A lower bound from overlapping impurity models for a 16-site piece of the square lattice in the Hubbard model

The sites, with one orbital each, lie on a square grid:

 1   2
 3   4   5   6
 7   8       9  10
    11  12  13  14
            15  16

The 20 nearest-neighbour bonds are 1–2, 3–4–5–6, 7–8, 9–10, 11–12–13–14, 15–16, 1–3, 2–4, 3–7, 4–8, 6–9, 8–11, 9–13, 10–14, 13–15 and 14–16. The Hamiltonian is H = −Σ tᵢⱼhᵢⱼ + U Σ nᵢ↑nᵢ↓, where hᵢⱼ = Σσ (c†ᵢσ cⱼσ + h.c.) hops along a bond. The hopping tᵢⱼ is 2 on 2–4 and 13–15, and 1 on the other bonds, with U = 4.

We bound E₀, the lowest energy of this finite lattice model with eight electrons, by writing H as small impurity models plus free electrons.

Bounds are rounded outwards (lower ones down, upper ones up, after a tiny safety margin that can shift even round values). Gaps and their percentages come from the printed numbers.

The one-electron levels are ±3.107, ±3.020, ±1.630, ±1.444, ±1.105, ±0.812, ±0.750 and ±0.202, so eight free electrons close a shell below a gap of 0.339. The best determinant found, which breaks spin symmetry with |n↑ − n↓| up to 0.43, gives −14.489 and a matrix-product state of bond dimension 320 gives E₀ ≤ −15.632. The difference, 1.143, serves as the correlation energy.

Let P be the spin-summed density matrix of free electrons at a temperature τ. For τ = 0.3, the best of seven tried for single sites, the chemical potential is −1.31 and the occupations, each rounded from its full value, are 1.99 (×2), 1.48, 1.21, 0.67, 0.32, 0.27, 0.05, 0.01 and under 0.01 (×7). In P, site i is tied to just one other orbital, its bath fᵢ ∝ Σ Pᵢⱼcⱼ over j ≠ i. Since 4n↑n↓ = 2(n − 1)² + 2(n − 1), we take from H, for each site, the two-orbital piece 2(nᵢ − 1)² − vΣσ(c†ᵢσfᵢσ + h.c.) + a(nᵢ − 1) + b(Σσ f†ᵢσfᵢσ − 1), with fᵢ normalized. What remains has no interaction, and the lowest energies of all the parts add up to a lower bound, although the fᵢ overlap. A piece's lowest energy is taken over all electron numbers. Below, fᵢ is row i of 100P, rounded and without its smallest entries, for the first of the equivalent sites; v, a and b are tuned; and the slack is the piece's mean in the symmetry-averaged trial state less its bound.

sites | fᵢ ∝ | v | a | b | energy ≥ | slack
1, 16 | 35c₂ + 31c₄ + 30c₃ − 10c₁₁ + 9c₇ − 7c₆ − 6c₁₂ − 4c₉ + 3c₁₅ + 3c₁₆ | 0.09 | 2.11 | 0.04 | −0.1716 | 0.045
2, 15 | 65c₄ + 35c₁ + 29c₃ + 21c₅ + 9c₈ − 7c₁₁ − 6c₁₂ − 4c₉ + 3c₁₆ | 0.49 | 2.16 | 0.26 | −0.7027 | 0.083
3, 14 | 35c₄ + 30c₁ + 30c₇ + 29c₂ + 21c₈ − 5c₆ + 3c₅ − 3c₉ − 3c₁₂ | 0.21 | 2.1 | 0.1 | −0.3101 | 0.048
4, 13 | 65c₂ + 35c₃ + 33c₅ + 31c₁ + 29c₈ + 14c₇ + 12c₆ + 6c₁₁ | 0.85 | 2.22 | 0.52 | −1.2346 | 0.057
5, 12 | 38c₆ + 33c₄ + 23c₉ + 21c₂ + 7c₁₀ + 6c₈ − 6c₁₅ − 6c₁₆ − 4c₇ − 4c₁₂ + 3c₃ − 3c₁₄ | 0.22 | 2.19 | 0.1 | −0.3696 | 0.038
6, 11 | 43c₉ + 38c₅ + 21c₁₀ + 12c₄ − 10c₁₆ − 7c₁ − 7c₁₅ − 6c₇ + 6c₁₃ − 5c₃ − 4c₁₁ | 0.46 | 2.38 | 0.23 | −0.7711 | 0.057
7, 10 | 37c₈ + 30c₃ + 21c₁₁ + 14c₄ + 9c₁ + 7c₁₂ − 6c₆ − 4c₅ − 3c₉ | 0.11 | 2.05 | 0.05 | −0.1601 | 0.036
8, 9 | 43c₁₁ + 37c₇ + 29c₄ + 23c₁₂ + 21c₃ + 9c₂ + 6c₅ − 4c₉ − 4c₁₅ − 4c₁₆ − 3c₁₀ − 3c₁₄ | 0.46 | 2.31 | 0.23 | −0.7346 | 0.085

The 16 pieces add up to at least −8.9088. H's one-body matrix less theirs has eigenvalues e = −4.428, −4.337, −3.231, −3.140, −3.138 (twice), −3.121, −2.981, −2.590, −2.041, −1.871, −1.527, −1.409, −1.190, −0.002 and 0.044, and the remainder is Σ e(n − 1) over those orbitals, plus (U/2)(8 − 16) = −16. With 8 electrons Σ e(n − 1) is at least 7.828, so E₀ ≥ −16 + 7.828 − 8.9088 = −17.0808. The 16 pieces' slacks add up to 0.898, which is 62% of the 1.4488 between this and the upper bound. The pieces take so much hopping that the gap at the Fermi level shrinks from 0.339 to almost nothing in the remainder.

With P unrounded, τ sets how far the baths reach. A piece can also be a bond with its baths (orthogonalized to it and each other), any one-body terms and tuned shares of U. Each bound is found and verified in about 0.2 s for sites and 1.3 s for bonds, and gaps are shares of the correlation energy.

τ | neighbours' share of Σ Pᵢⱼ², i ≠ j | E₀ ≥ from 16 sites | gap | E₀ ≥ from 20 bonds | gap
0.1 | 66% | −17.281 | 144% | −16.566 | 82%
0.2 | 72% | −17.087 | 127% | −16.622 | 87%
0.3 | 76% | −17.060 | 125% | −16.600 | 85%
0.5 | 81% | −17.158 | 134% | −16.517 | 77%
0.7 | 85% | −17.253 | 142% | −16.499 | 76%
1 | 89% | −17.292 | 145% | −16.517 | 77%
2 | 96% | −17.264 | 143% | −16.613 | 86%

Without baths, the bounds and gaps are −18.403 (242%) for sites, −18.032 (210%) for bonds, −17.374 (152%) for triples and −16.833 (105%) for connected sets of four. At best, −16.499 ≤ E₀ ≤ −15.632. At other U, the best of those temperatures give:

U | best determinant | E₀ ≤ | τ | E₀ ≥ from sites | gap | τ | E₀ ≥ from bonds | gap
0.5 | −17.8381 | −17.8700 | 0.1 | −17.9849 | 360% | 0.1 | −17.9318 | 194%
1 | −17.285 | −17.408 | 0.1 | −17.732 | 263% | 0.1 | −17.583 | 142%
2 | −16.207 | −16.656 | 0.2 | −17.402 | 166% | 0.1 | −17.094 | 98%
8 | −12.745 | −14.572 | 2 | −16.727 | 118% | 1 | −15.899 | 73%